Closed-walk bounds for the Γ-matrix Kitaev model on a bond-depleted kagome lattice, K = (1, 1, 1, 1)

Spins 3/2, each with five anticommuting Hermitian matrices Γ that square to 1, sit on an infinite kagome lattice with 2/9 of its bonds removed. Its 2D cell has nine sites (A1, A2, B1, B2, C, D1 to D4), and B2(1,0) is B2 shifted by (1,0) cells. Each cell's 14 bonds form four symmetry classes:
class 1, K₁ = 1: A1–B1, A1–B2, A2–B1, A2–B2(1,0) (making chains)
class 2, K₂ = 1: A1–D1, A1–D2, A2–D3(−1,1), A2–D4(0,1) (making three-site paths)
class 3, K₃ = 1: C–D1(1,0), C–D2, C–D3, C–D4 (making four-arm stars)
class 4, K₄ = 1: B1–B2, B1–B2(1,0) (making chains)
A site uses a different Γ for each of its bonds in H = Σ K ΓᵢΓⱼ. Bound the ground-state energy per site, e, without assuming a flux sector.

Bounds are rounded outwards (lower ones down, upper ones up). Gaps come from the printed bounds.

Kitaev's mapping turns H into free Majorana fermions with conserved bond signs uᵢⱼ = −uⱼᵢ = ±1. For the best signs, e = −⟨|ε|⟩/2, averaged over the eigenvalues ε of Mᵢⱼ = iKuᵢⱼ. Row sums show |ε| ≤ 4. The moments μₙ = ⟨εⁿ⟩ count closed walks, and odd loops cancel against their reverses. Let w₁, w₂, w₃, w₄ be the mean product of iu around these loops, from −1 (π flux) to 1:
w₁: A1–B2–B1–B2(1,0)–A1(1,0)–D1(1,0)–C–D2, four octagons a cell
w₂: A1–B1–A2–B2(1,0)–A1(1,0)–D1(1,0)–C–D2, two octagons a cell
w₃: A1–D1–C(−1,0)–D3(−1,0)–A2(0,−1)–D4–C–D2, one octagon a cell
w₄: A1–B2–B1–A2–B2(1,0)–B1(1,0)–A1(1,0)–D1(1,0)–C–D2, two decagons a cell
With ΣK² = 4 at A1, 4 at B1, 4 at C and 2 at D1,
  μ₂ = 28/9
  μ₄ = 164/9
  μ₆ = 1132/9
  μ₈ = 948 + (64/9)w₁ + (32/9)w₂ + (16/9)w₃
  μ₁₀ = 67948/9 + (1520/9)w₁ + (760/9)w₂ + (320/9)w₃ + (40/9)w₄
  μ₁₂ = 561380/9 + (7936/3)w₁ + (3904/3)w₂ + 480w₃ + (368/3)w₄ + (112/3)v
where −1 ≤ v ≤ 1 averages the 14 further loops a cell that 12 steps can trace.

Per cell, M maps the amplitudes of four D sites onto only three A and C sites, so 1/9 of the modes are zero in every sector. Leaving those out makes μ₀ = 8/9. Cauchy–Schwarz gives e ≥ −√(μ₀μ₂)/2 ≥ −0.8315. An even polynomial that touches t = |ε| from above at 1 and 5/2 uses more:
  1475 + 2211t² − 272t⁴ + 16t⁶ − 3430t = (t − 1)²(2t − 5)²(59 + 28t + 4t²) ≥ 0.
Averaging gives 3430⟨|ε|⟩ ≤ 47212/9 for any flux. So e ≥ −11803/15435 > −0.7647.

For a trial sector, take u = 1 along each bond as listed, but −1 on A2–B2(1,0), C–D3, B1–B2(1,0) and C(0,1)–D2(0,1), repeated by (1,0) and (1,−2). Then w₁ = −1, w₂ = −1, w₃ = −1 and w₄ = 1, and this sector has μ₄ = 164/9 and μ₆ = 1132/9. Hölder's inequality gives e ≤ −√(μ₂³/μ₄)/2 ≤ −0.6427, and polynomials under |ε| of degree 8, 12, 16 and 60 give −0.7061, −0.7231, −0.7288 and −0.7373. An uncertified band sum is −0.7381.

Any even polynomial above |ε| on [0, 4] bounds e from below once every loop is given its worst flux. A linear program picks one of each degree, and Sturm's theorem checks it. The last two columns describe the uncertified optimum, and like the gap they use the loop relations.
degree | loop types | e ≥ | with loop relations | relative gap to −0.7373 | touches at t | w₁, w₂, w₃, w₄
2 | 0 | −0.8315 | −0.8315 | 13% | 1.9 | –
4 | 0 | −0.8006 | −0.8006 | 8.6% | 1.7, 4.0 | –
6 | 0 | −0.7609 | −0.7609 | 3.2% | 1.1, 2.7 | –
8 | 3 | −0.7574 | −0.7574 | 2.7% | 1.1, 2.6, 4.0 | −1, −1, −1
10 | 4 | −0.7499 | −0.7499 | 1.7% | 0.8, 2.1, 2.9 | −1, −1, −1, 1
12 | 8 | −0.7490 | −0.7487 | 1.5% | 0.8, 2.0, 2.8, 4.0 | −1, −1, −1, 1
14 | 20 | −0.7466 | −0.7442 | 0.94% | 0.6, 1.5, 2.5, 3.0 | −1, −1, −1, 1
16 | 75 | −0.7465 | −0.7437 | 0.87% | 0.6, 1.5, 2.4, 2.9, 4.0 | −1, −1, −1, 1
18 | 202 | −0.7460 | −0.7423 | 0.68% | 0.5, 1.4, 2.1, 2.6, 3.0 | −1, −1, −1, 1
The 3926 loop relations at degree 18 are among the linear inequalities that follow when two loops' signs fix that of a third.

The best lower bound is the table's entry for degree 18 with loop relations, from a separate polynomial that isn't printed. So −0.7423 ≤ e ≤ −0.7373. The 0.005 between the bounds is too wide for this energy argument to fix the sign of w₁, w₂ or w₃. Only w₁, w₂ and w₃ were tested in this way.